Effective mass along ∇y from the ground state's density, in an oblique lattice with plane group p1

In the infinite continuum, H = −∇² + (∇²√ρ)/√ρ has ground state √ρ, where

ρ = 1 + 0.1 C₁ + 0.2 C₂ − 0.35 C₃
C₁ = sin x
C₂ = sin y
C₃ = sin(x − y)

The coordinates are the phases of the reciprocal basis vectors, in which ∇² = ∂x² + 0.5∂x∂y + 1.25∂y². For small k along ∇y the lowest band is φ|k|². Bound φ = m/m*, which is also a mean-field condensate's superfluid fraction at this density.

Bounds are rounded outwards (lower ones down, upper ones up). Percentages come from the printed numbers.

For periodic u, the state √ρ exp(iκ(y + u)) has energy κ²J, where J = ⟨ρ|∇(y + u)|²⟩ is a mean over the cell. The best u is exact to order κ², so φ = min J/1.25. Subdividing the cell proves 0.41 ≤ ρ ≤ 1.59, so φ ≥ 0.41. By Cauchy–Schwarz, any conserved current also gives a lower bound. A uniform one gives φ ≥ 1/⟨1/ρ⟩ ≥ 0.90. At fixed y, ρ averages to 1 + 0.2 sin y, so the best u(y) gives the harmonic mean of that, φ ≤ 0.980.

Any u has a residual r = ∇·ρ∇(y + u), and correcting it would lower J by exactly ⟨r (−∇·ρ∇)⁻¹ r⟩. Replacing ρ there by its extremes puts the minimum between J − R/0.41 and J − R/1.59, where R = ⟨r (−∇²)⁻¹ r⟩. These twelve waves are needed, with −∇²f = tf:

wave | t | mean square
f₁ = cos x | 1 | 1/2
f₂ = cos y | 1.25 | 1/2
f₃ = cos(x − y) | 1.75 | 1/2
f₄ = sin x | 1 | 1/2
f₅ = sin y | 1.25 | 1/2
f₆ = sin(x − y) | 1.75 | 1/2
f₇ = sin(x + y) | 2.75 | 1/2
f₈ = sin 2x | 4 | 1/2
f₉ = sin(2x − y) | 4.25 | 1/2
f₁₀ = sin(x − 2y) | 5 | 1/2
f₁₁ = sin 2y | 5 | 1/2
f₁₂ = sin(2x − 2y) | 7 | 1/2

∇y·∇C₁ = 0.25 f₁, ∇y·∇C₂ = 1.25 f₂ and ∇y·∇C₃ = −f₃. So u = 0 has r = 0.025 f₁ + 0.25 f₂ + 0.35 f₃ and R = 0.025²×(1/2)/1 + 0.25²×(1/2)/1.25 + 0.35²×(1/2)/1.75 ≈ 0.06031, giving 0.882 ≤ φ ≤ 0.970, which gains nothing from below. Next vary u in f₁, f₂ and f₃.

−∇·(C₁∇f₁) = f₈
−∇·(C₂∇f₁) = −(3/8) f₆ + (5/8) f₇
−∇·(C₃∇f₁) = −(1/8) f₅ + (7/8) f₉
−∇·(C₁∇f₂) = (1/2) f₆ + (3/4) f₇
−∇·(C₂∇f₂) = (5/4) f₁₁
−∇·(C₃∇f₂) = (1/8) f₄ + (9/8) f₁₀
−∇·(C₁∇f₃) = (1/2) f₅ + (5/4) f₉
−∇·(C₂∇f₃) = (3/8) f₄ − (11/8) f₁₀
−∇·(C₃∇f₃) = (7/4) f₁₂

With coefficients c₁, c₂ and c₃, J = 1.25 − 0.025 c₁ − 0.25 c₂ − 0.35 c₃ + 0.5 c₁² + 0.625 c₂² + 0.875 c₃². Near its minimum, u = 0.03 f₁ + 0.2 f₂ + 0.2 f₃ has J ≈ 1.18970 and
r = −0.005 f₁ − 0.00625 f₄ − 0.0113125 f₅ − 0.00775 f₆ − 0.01875 f₇ − 0.003 f₈ − 0.0158125 f₉ + 0.13375 f₁₀ − 0.05 f₁₁ + 0.1225 f₁₂.
Then R ≈ 0.00331 (its largest parts being 54% from f₁₀, 32% from f₁₂ and 7.6% from f₁₁), so 0.9453 ≤ φ ≤ 0.9501. The best u has the symmetry of ∇y·∇ρ, and all such waves up to a cutoff give:

symmetrized waves in u | J/1.25 ≤ | φ ≥ | φ ≤ | width/(1 − φ) | time
6 with t ≤ 1.75 | 0.9517 | 0.9454 | 0.9501 | 9.2% | 1 ms
16 with t ≤ 5 | 0.9499 | 0.9474 | 0.9493 | 3.7% | 1 ms
38 with t ≤ 12.25 | 0.948755 | 0.948644 | 0.948727 | 0.16% | 1 ms
86 with t ≤ 29.75 | 0.9487018 | 0.9486988 | 0.9487010 | 0.0043% | 2 ms
192 with t ≤ 65.75 | 0.94870028 | 0.94870025 | 0.94870027 | 3.9×10⁻⁵% | 3 ms

So 1.05407369 ≤ m*/m ≤ 1.05407372. Second order in ρ − 1 gives 1 − 0.06031/1.25, which is provably too high, by about 5.9% of 1 − φ. Along ∇x, φ lies in [0.9730, 0.9731], so that direction is lighter.

Changing the modulation gives:

ρ | second order | certified φ
1 + 0.05 C₁ + 0.1 C₂ − 0.175 C₃ | 0.9879 | [0.9877, 0.9878]
1 + 0.2 C₂ − 0.35 C₃ | 0.9520 | [0.9491, 0.9492]
1 + 0.1 C₁ − 0.35 C₃ | 0.9718 | [0.9707, 0.9708]
1 + 0.1 C₁ + 0.2 C₂ | 0.9798 | [0.9794, 0.9795]